The 4pπ level of FN¹⁵⁺ at R = 0.5 bohr

An electron in ℝ³ has H = −½Δ − 9/r_A − 7/r_B in atomic units, with A and B fixed 0.5 apart. In ξ = (r_A+r_B)/0.5 and η = (r_B−r_A)/0.5, 4pπ has axial angular momentum m = 1, 2 nodes in ξ and no node in η. We enclose the 4pπ eigenvalue E.

Bounds are rounded outwards (lower ones down, upper ones up). Gaps and percentages come from the printed numbers, unless stated otherwise.

At R = 0 the level is the 4p state of charge 16, at −8. At large R, 4pπ becomes A's n = 4 parabolic state with n₁ = 2, n₂ = 0, at −81/32.

With E = −8p², 2r_Ar_B(H−E) splits into
X = −∂(ξ²−1)∂ + 1/(ξ²−1) + p²(ξ²−1) − 8ξ on ξ > 1 and Y = −∂(1−η²)∂ + 1/(1−η²) + p²(1−η²) − η on |η| < 1.
Let α be X's third eigenvalue, and β Y's lowest. Both grow with p, and they cancel at the p of 4pπ. So any p and λ with α ≥ λ ≥ −β prove E ≥ −8p², and the reverse inequalities prove the reverse.

For a lower bound take p = 0.92 and λ = −2.6, and put ν = 8/2p = 100/23 and x = 1.84(ξ−1). Expand in Laguerre functions, f = √x e^(−x/2) Σ cₖLₖ⁽¹⁾(x), whose squared norms go as the binomials C(k+1,1). X is the diagonal 3.68(k+1) − ν(ν−1) − 8, plus D†D with D = x d/dx + x/2 − 77/23, minus 0.92/(x+3.68). D†D is a sum of squares that link neighbouring k. The last term is −1/4 plus more squares, since f²x/(x+3.68) is the minimum of (f−d)² + xd²/3.68 over a second series d with coefficients dₖ. Dropping the squares that reach k ≥ 5 can only lower X + 2.6. It leaves a diagonal tail ≥ 1.87 and this form, exact in the proof and rounded here:
−16.53c₀² − 25.69c₁² − 27.50c₂² − 21.94c₃² − 9.029c₄² + (2.848c₀ + 2c₁)² + 2(1.848c₁ + 3c₂)² + 3(0.8478c₂ + 4c₃)² + 4(−0.1522c₃ + 5c₄)² + 0.25(c₀ − d₀)² + 0.5(c₁ − d₁)² + 0.75(c₂ − d₂)² + (c₃ − d₃)² + 1.25(c₄ − d₄)² + 0.1359(d₀ − d₁)² + 0.4076(d₁ − d₂)² + 0.8152(d₂ − d₃)² + 1.359(d₃ − d₄)².
Gaussian elimination, here and below on the exact form, gives the pivots 0.386 (d₀), −8.33 (c₀), 0.997 (d₁), −10.8 (c₁), 1.81 (d₂), 4.27 (c₂), 2.76 (d₃), 2.93 (c₃), 1.94 (d₄), 88.3 (c₄). Each negative one counts an eigenvalue under λ, and with 2 negative pivots, α ≥ −2.6.

On series Σ (2l+1)uₗPₗ⁽¹⁾(η) of associated Legendre functions, Y − 2.6 has the form Σ C(l+1,2)[(2l+1)(l²+l−3.6)uₗ² + (l+2)(uₗ−uₗ₊₁)² + 0.8464(l+2)(l+3)(uₗ−uₗ₊₂)²/(2l+3)]. Dropping the squares that reach l ≥ 5 leaves a tail ≥ 26.4 and this symmetric 4×4 band matrix:
l | diagonal | to l+1 | to l+2 | pivot
1 | 0.2314 | −3 | −2.031 | 0.231
2 | 58.25 | −12 | −7.255 | 19.4
3 | 396.8 | −30 | – | 303
4 | 1513 | – | – | 1504
With no negative pivot, β ≥ 2.6 and E ≥ −8(0.92)² ≥ −6.772.

For an upper bound keep every square, but set the coefficients with k ≥ 5 or l ≥ 5 to zero, which can only raise α and β. At p = 0.915, λ = −2.65 and ν = 800/183, X + 2.65 gives
−16.68c₀² − 26.04c₁² − 28.08c₂² − 22.80c₃² − 10.20c₄² + (2.872c₀ + 2c₁)² + 2(1.872c₁ + 3c₂)² + 3(0.8716c₂ + 4c₃)² + 4(−0.1284c₃ + 5c₄)² + 5(−1.128c₄)² + 0.25(c₀ − d₀)² + 0.5(c₁ − d₁)² + 0.75(c₂ − d₂)² + (c₃ − d₃)² + 1.25(c₄ − d₄)² + 0.1366(d₀ − d₁)² + 0.4098(d₁ − d₂)² + 0.8197(d₂ − d₃)² + 1.366(d₃ − d₄)² + 2.049d₄²,
with pivots 0.387 (d₀), −8.34 (c₀), 0.999 (d₁), −10.9 (c₁), 1.82 (d₂), 3.99 (c₂), 2.77 (d₃), −1.16 (c₃), 4.00 (d₄), 103 (c₄), so α < −2.65. Y − 2.65 gives Σ C(l+1,2)[(2l+1)(l²+l−3.65)uₗ² + (l+2)(uₗ−uₗ₊₁)² + 0.837225(l+2)(l+3)(uₗ−uₗ₊₂)²/(2l+3)], which is about −1.4 at (u₁, u₂, u₃, u₄) = (11, 1, 0, 0). So β < 2.65 and E < −6.697.

Keeping N Laguerre and L Legendre terms, and tuning p, gives these bounds on E. The spreads are the distances between the two bounds on α, and on β, at the true p.
N | L | α spread | β spread | lower | upper | gap/(−E) | time
0 | 0 | – | – | −12.0 | none | – | 6 ms
4 | 2 | 2 | 0.7 | −7.47 | −6.72 | 11% | 10 ms
5 | 4 | 0.0001 | 0.0002 | −6.72877 | −6.72858 | 0.0028% | 10 ms
6 | 6 | 2×10⁻⁵ | 1×10⁻⁸ | −6.7286471 | −6.7286392 | 0.00012% | 10 ms
8 | 6 | 5×10⁻⁷ | 1×10⁻⁸ | −6.72864565 | −6.72864538 | 4.0×10⁻⁶% | 10 ms
The first row, with no squares, solves 12p + 4/p − 16/p² = 7.25. With long cuts but one whole group of squares omitted, the bound is −10.6 without D†D (58% too low), −7.18 without (1−η) (6.7% too low), −7.06 without p²(1−η²) (4.9% too low) and −6.774 without the differences of the dₖ (0.67% too low).

Uncertified, the eigenfunctions of X and Y for 4pπ have ⟨ξ⟩ = 3.330, ⟨ξ²⟩ = 17.75, ⟨η⟩ = 0.107 and ⟨η²⟩ = 0.214. So ⟨1/r_A⟩ = 4(3.330 + 0.107)/(17.75 − 0.214) = 0.784, ⟨1/r_B⟩ = 4(3.330 − 0.107)/(17.75 − 0.214) = 0.735. Their unrounded values give ⟨−½Δ⟩ = 5.48 and, by the virial theorem, dE/dR = 2.5.

Stretching FN¹⁵⁺ in 4pπ, cuts that reach a gap of 0.01% before rounding give:
R | p | N | L | E
0.25 | 0.48 | 7 | 3 | [−7.4285, −7.4280]
0.5 | 0.92 | 5 | 4 | [−6.7288, −6.7285]
0.8 | 1.4 | 4 | 5 | [−6.0761, −6.0757]
1.2 | 2.0 | 5 | 5 | [−5.4456, −5.4452]
2 | 3.1 | 5 | 7 | [−4.6685, −4.6684]
4 | 5.5 | 5 | 9 | [−3.8382, −3.8380]